Charge transfer with three strictly correlated electrons on 11 sites of a diamond lattice

A finite lattice model has three electrons, at most one per site. With coordinates in units of 1/√3, the sites are A (2,2,0), B (5,1,1), C (3,3,1), D (2,0,2), E (0,2,2), F (4,2,2), G (2,4,2), H (3,1,3), J (5,3,3), K (4,0,4), L (2,2,4). The Coulomb pair energy 60/r is rounded to w = 60, 37, 31, 26, 24, 21, 20 at squared distances r² = 1, 8/3, 11/3, 16/3, 19/3, 8, 9. For 0 ≤ x ≤ 0.4 the mean occupations are ρ = A 0.2, B 0.2, C 0.1 + x, D 0.2, E 0.1 + x, F 0.2, G 0.2, H 0.4 − x, J 0.2, K 0.2, L 1 − x. A plan is a mixture of configurations (lists of occupied sites) with these means, and V(x) is the least mean repulsion of any plan.

The pair energies are
   B  C  D  E  F  G  H  J  K  L
A 31 60 37 37 37 37 31 24 21 26
B    37 31 20 60 24 37 37 31 24
C       31 31 60 60 37 37 24 31
D          37 37 26 60 24 37 37
E             26 37 31 20 21 37
F                37 60 60 37 37
G                   31 31 21 37
H                      37 60 60
J                         31 31
K                            37

Lower bounds. For a potential u on the sites, let c be the least of repulsion minus summed u over the 165 configurations. Averaging over a plan gives V(x) ≥ c + Σ u_i ρ_i(x), a line of slope u_C + u_E − u_H − u_L. Each u below is optimal at the stated x, and a configuration that attains c is in brackets.
1. At x = 0, u = (0, 4, 8, 14, 3, 27, 11, 47, 8, 14, 40) has c = 117 − 87 = 30 (AHL) and Σuρ = 75.5 − 76x, so V ≥ 105.5 − 76x.
2. At x = 0.4, u = (19, 12, 30, 19, 19, 31, 23, 23, 12, 0, 23) has c = 81 − 54 = 27 (ABL) and Σuρ = 60.3 + 3x, so V ≥ 87.3 + 3x.
3. Lines 1 and 2 cross at x ≈ 0.23, where u = (3, 0, 11, 10, 3, 19, 7, 26, 0, 3, 19) has c = 81 − 22 = 59 (ABL) and Σuρ = 39.2 − 31x, so V ≥ 98.2 − 31x.
4. Lines 1 and 3 cross at x ≈ 0.16, where u = (0, 1, 8, 11, 0, 20, 4, 37, 1, 4, 30) has c = 81 − 31 = 50 (ABL) and Σuρ = 53.8 − 59x, so V ≥ 103.8 − 59x.
5. Lines 2 and 3 cross at x ≈ 0.32, where u = (5, 5, 16, 12, 5, 24, 9, 23, 5, 0, 16) has c = 81 − 26 = 55 (ABL) and Σuρ = 39.3 − 18x, so V ≥ 94.3 − 18x.

Upper bounds. At both ends, and wherever the highest line changes, a plan attains it:
x = 0: 0.2 AHL + 0.2 DJL + 0.1 BGL + 0.1 BHL + 0.1 CKL + 0.1 EFL + 0.1 FKL + 0.1 GHL costs 0.2·117 + 0.2·92 + 0.1·85 + 0.1·121 + 0.1·92 + 0.1·100 + 0.1·111 + 0.1·128 = 105.5.
Lines 1 and 4, x = 1.7/17 = 0.1: 0.2 AHL + 0.2 BGL + 0.2 CKL + 0.1 DFL + 0.1 DJL + 0.1 EFL + 0.1 EHJ costs 0.2·117 + 0.2·85 + 0.2·92 + 0.1·111 + 0.1·92 + 0.1·100 + 0.1·88 = 97.9.
Lines 4 and 3, x = 5.6/28 = 0.2: 0.2 BGL + 0.2 CDL + 0.2 EHJ + 0.1 AFL + 0.1 AKL + 0.1 CKL + 0.1 EFL costs 0.2·85 + 0.2·99 + 0.2·88 + 0.1·100 + 0.1·84 + 0.1·92 + 0.1·100 = 92.
Lines 3 and 5, x = 3.9/13 = 0.3: 0.2 BGL + 0.2 CDL + 0.2 CEK + 0.1 AFL + 0.1 AJL + 0.1 EFL + 0.1 EHJ costs 0.2·85 + 0.2·99 + 0.2·76 + 0.1·100 + 0.1·81 + 0.1·100 + 0.1·88 = 88.9.
Lines 5 and 2, x = 7/21 = 1/3: 0.2 CEK + 2/15 AJL + 2/15 BGL + 2/15 CDL + 2/15 EFL + 1/15 AFL + 1/15 CEH + 1/15 DGJ + 1/30 BCL + 1/30 BEL costs 0.2·76 + (2/15)·81 + (2/15)·85 + (2/15)·99 + (2/15)·100 + (1/15)·100 + (1/15)·99 + (1/15)·81 + (1/30)·92 + (1/30)·81 = 88.3.
x = 0.4: 0.2 AFL + 0.2 CEK + 0.2 CEL + 0.2 DGJ + 0.1 BCL + 0.1 BEL costs 0.2·100 + 0.2·76 + 0.2·99 + 0.2·81 + 0.1·92 + 0.1·81 = 88.5.
Mixing neighbouring plans attains it in between, so V is exact throughout. Its greatest sag below its end-to-end chord is 5, and relative to that the largest gap was 61% with 2 lines, 21% with 3 and 5.4% with 4.

At a kink two potentials are optimal, so their difference stops a combination of counts n from fluctuating:
x | slope | in every optimal plan
0.1 | −76 → −59 | 10n(AC) + 7n(BDE) + 3n(FGJ) = 10, and also n(ABCDE) = 1
0.2 | −59 → −31 | 2n(ACEG) − 5n(HL) = −3
0.3 | −31 → −18 | 3n(BCFJ) − 5n(HKL) = −2
1/3 | −18 → 3 | n(ACEG) − n(HK) = 1
For any bias b between −59 and −31, V(x) − bx is least at x = 0.2.